Freezing one spin at a time: a lower bound for a 13-site piece of the square lattice in the Hubbard model

The sites, with one orbital each, lie on a square grid:

 1   2   3   4
 5   6   7   8   9  10
        11      12  13

The 16 nearest-neighbour bonds are 1–2–3–4, 5–6–7–8–9–10, 12–13, 1–5, 2–6, 3–7, 4–8, 7–11, 9–12 and 10–13. The Hamiltonian is H = −t Σ hᵢⱼ + U Σ nᵢ↑nᵢ↓, where hᵢⱼ = Σσ (c†ᵢσ cⱼσ + h.c.) hops along a bond. Here t = 1 and U = 6, so energies are in units of t.

We bound E₀, the lowest energy of this finite lattice model with six electrons, from below using only 13×13 matrices.

Bounds are rounded outwards (lower ones down, upper ones up), unless marked “about”. Gaps and percentages come from the printed numbers.

The one-electron levels are ±2.747, ±2.148, ±1.626, ±0.882, ±0.647 and 0 (three times), so six free electrons close a shell below a gap of 0.744. Minimizing the one-body part and the interaction separately gives about −13.04. From above, the best determinant found, which breaks spin symmetry with |n↑ − n↓| up to 0.47, gives −9.255 and a Lanczos vector of spin 0 over 81,796 determinants gives E₀ ≤ −10.878, a correlation energy of 1.623.

Every multiplet has a state with three electrons of each spin. Write H = H↑ + H↓, where H↑ has the up spins' one-body terms and half of the interaction. The down electrons don't move in H↑ (a Falicov–Kimball model), so its minimum is found by freezing them on three sites, raising those by 3, and filling the lowest three levels. H↓ has the same minimum. There are 286 patterns, in 231 symmetry classes, and all were bounded in interval arithmetic in <0.01 s. These are the lowest eight and the highest two. A bond is cut if just one of its ends holds a frozen electron.

frozen on | equivalent patterns | bonds cut | moving electrons there | energy ≥
{3, 4, 11} | 1 | 4 | 0.08 | −5.8991
{1, 5, 11} | 1 | 3 | 0.06 | −5.8898
{4, 5, 11} | 1 | 5 | 0.09 | −5.8720
{4, 11, 13} | 1 | 5 | 0.09 | −5.8570
{10, 11, 13} | 2 | 3 | 0.07 | −5.8532
{4, 10, 11} | 2 | 5 | 0.10 | −5.8485
{5, 6, 11} | 1 | 4 | 0.08 | −5.8266
{4, 6, 11} | 1 | 6 | 0.11 | −5.8162
{7, 9, 13} | 1 | 9 | 0.28 | −5.0242
{3, 7, 8} | 1 | 6 | 0.27 | −5.0059

With {3, 4, 11} frozen, the filled levels are −2.419, −2.124 and −1.357, and the next is −0.433. Before rounding, the filled levels add up to the table's first energy, so E₀ ≥ 2×(−5.8991) = −11.7982. That closes 57% of the distance from −13.04 to the upper bound and leaves 57% of the correlation energy.

Nothing yet makes the frozen and the moving electrons share one density, as the two spins do at Sᶻ = 0 in any multiplet. Adding Σ wᵢ(nᵢ↑ − nᵢ↓) to H↑ and subtracting it from H↓ leaves H unchanged, and keeps the halves mirror images. A moving electron now pays wᵢ and a frozen one −wᵢ. The table gives mean densities per spin and site for the pattern above, each rounded on its own, and tuned values of w, with w₁ = 0.

equivalent sites | frozen | moving | trial state | w
1 | 0 | 0.28 | 0.24 | 0
2 | 0 | 0.26 | 0.25 | 0.04
3 | 1 | 0.04 | 0.22 | 0.01
4 | 1 | 0.03 | 0.21 | −0.13
5 | 0 | 0.23 | 0.24 | −0.01
6 | 0 | 0.28 | 0.24 | 0.04
7 | 0 | 0.43 | 0.27 | 0.11
8 | 0 | 0.38 | 0.24 | 0.05
9 | 0 | 0.30 | 0.26 | 0.12
10, 12 | 0 | 0.24 | 0.24 | 0.03
11 | 1 | 0.02 | 0.10 | −0.26
13 | 0 | 0.27 | 0.24 | 0

lowest patterns now | bonds cut | filled levels' sum ≥ | Σw over the pattern | energy ≥
{1, 2, 3} | 4 | −5.5207 | 0.05 | −5.5707
{3, 10, 13} | 5 | −5.5306 | 0.04 | −5.5706
{4, 8, 9} | 4 | −5.5286 | 0.04 | −5.5686
{7, 10, 11} | 5 | −5.6883 | −0.12 | −5.5683
{10, 12, 13} | 2 | −5.5074 | 0.06 | −5.5674
{7, 10, 13} | 6 | −5.4255 | 0.14 | −5.5655

So E₀ ≥ 2×(−5.5707) = −11.1414, and the gap shrinks by 71%, to 16% of the correlation energy. For other U and electron numbers N the same steps give:

U | N | a lowest pattern at w = 0 | bonds cut | E₀ ≥ | with tuned w | E₀ ≤ (determinant)
−4 | 6 | {2, 7, 9} | 10 | −18.895 | −18.511 | −16.840
0.5 | 6 | {3, 4, 11} | 4 | −12.835 | −12.719 | −12.673
2 | 6 | {3, 4, 11} | 4 | −12.376 | −11.992 | −11.580
4 | 6 | {3, 4, 11} | 4 | −12.013 | −11.441 | −10.196
8 | 6 | {1, 5, 11} | 3 | −11.680 | −11.004 | −8.753
16 | 6 | {1, 5, 11} | 3 | −11.508 | −10.789 | −8.177
6 | 2 | {13} | 2 | −5.484 | −5.181 | −4.932
6 | 4 | {5, 11} | 3 | −9.499 | −9.031 | −7.993
6 | 8 | {4, 10, 11, 13} | 5 | −12.293 | −11.779 | −8.944
6 | 10 | {1, 4, 5, 10, 11} | 7 | −11.391 | −10.678 | −7.704
6 | 12 | {1, 3, 6, 10, 11, 12} | 13 | −9.256 | −8.785 | −5.947